Freezing one spin at a time: a lower bound for two tetrahedra that share a corner in the Hubbard model

The seven sites have one orbital each, and the 12 bonds are 1–2–3–4, 5–6–7, 1–3, 1–4, 1–5, 1–6, 1–7, 2–4 and 5–7. The Hamiltonian is H = −t Σ hᵢⱼ + U Σ nᵢ↑nᵢ↓, where hᵢⱼ = Σσ (c†ᵢσ cⱼσ + h.c.) hops along a bond. Here t = 1 and U = 3, so energies are in units of t.

We bound E₀, the lowest energy of this finite lattice model with six electrons, from below using only 7×7 matrices.

Bounds are rounded outwards (lower ones down, upper ones up, after a tiny safety margin that can shift even round values), unless marked “about”. Gaps and percentages come from the printed numbers.

The one-electron levels are −3.646, −2, 1 (four times) and 1.646, so six free electrons leave an open shell, with two in the four orbitals at 1. Minimizing the one-body part and the interaction separately gives about −9.29. From above, the best determinant found, with Sᶻ = 1, gives −6.257 and a Lanczos vector of spin 1 over 1225 determinants gives E₀ ≤ −6.705, a correlation energy of 0.448.

Every multiplet has a state with three electrons of each spin. Write H = H↑ + H↓, where H↑ has the up spins' one-body terms and half of the interaction. The down electrons don't move in H↑ (a Falicov–Kimball model), so its minimum is found by freezing them on three sites, raising those by 1.5, and filling the lowest three levels. H↓ has the same minimum. There are 35 patterns, in 4 symmetry classes, and all were bounded in interval arithmetic in <0.01 s. A bond is cut if just one of its ends holds a frozen electron.

frozen on | equivalent patterns | bonds cut | moving electrons there | energy ≥
{2, 3, 5} | 18 | 7 | 0.52 | −3.6332
{1, 2, 5} | 9 | 8 | not unique | −3.5870
{1, 2, 3} | 6 | 6 | not unique | −3.5184
{2, 3, 4} | 2 | 3 | not unique | −3.4702

With {2, 3, 5} frozen, the filled levels are −3.236, −1.397 and 1, and the next is 1.352. Before rounding, the filled levels add up to the table's first energy, so E₀ ≥ 2×(−3.6332) = −7.2664. That closes 78% of the distance from −9.29 to the upper bound and leaves 125% of the correlation energy.

Nothing yet makes the frozen and the moving electrons share one density, as the two spins do at Sᶻ = 0 in any multiplet. Adding Σ wᵢ(nᵢ↑ − nᵢ↓) to H↑ and subtracting it from H↓ leaves H unchanged, and keeps the halves mirror images. A moving electron now pays wᵢ and a frozen one −wᵢ. The table gives mean densities per spin and site for the pattern above, each rounded on its own, and tuned values of w, with w₁ = 0.

equivalent sites | frozen | moving | trial state | w
1 | 0 | 0.36 | 0.33 | 0
2, 3, 4, 5, 6, 7 | 1/2 | 0.44 | 0.45 | −0.04

lowest patterns now | bonds cut | filled levels' sum ≥ | Σw over the pattern | energy ≥
{2, 3, 5} | 7 | −3.7387 | −0.12 | −3.6187
{1, 2, 5} | 8 | −3.6979 | −0.08 | −3.6179
{1, 2, 3} | 6 | −3.6291 | −0.08 | −3.5491
{2, 3, 4} | 3 | −3.5741 | −0.12 | −3.4541

So E₀ ≥ 2×(−3.6187) = −7.2374, and the gap shrinks by 5%, to 119% of the correlation energy. For other U and electron numbers N the same steps give:

U | N | a lowest pattern at w = 0 | bonds cut | E₀ ≥ | with tuned w | E₀ ≤ (determinant)
−4 | 6 | {2, 3, 5} | 7 | −17.618 | −17.574 | −16.556
0.5 | 6 | {2, 3, 5} | 7 | −8.885 | −8.884 | −8.732
2 | 6 | {2, 3, 5} | 7 | −7.835 | −7.822 | −7.167
4 | 6 | {2, 3, 5} | 7 | −6.790 | −6.752 | −5.513
8 | 6 | {2, 3, 5} | 7 | −5.534 | −5.438 | −3.860
16 | 6 | {2, 3, 5} | 7 | −4.463 | −4.288 | −2.733
3 | 2 | {2} | 3 | −7.046 | −6.904 | −6.785
3 | 4 | {2, 5} | 6 | −10.020 | −9.973 | −9.575
3 | 8 | {1, 2, 3, 4} | 3 | −3.938 | −3.353 | −2.506
3 | 10 | {1, 2, 3, 5, 6} | 6 | 3.821 | 4.279 | 4.355
3 | 12 | {1, 2, 3, 4, 5, 6} | 3 | 11.765 | 12.252 | 12.355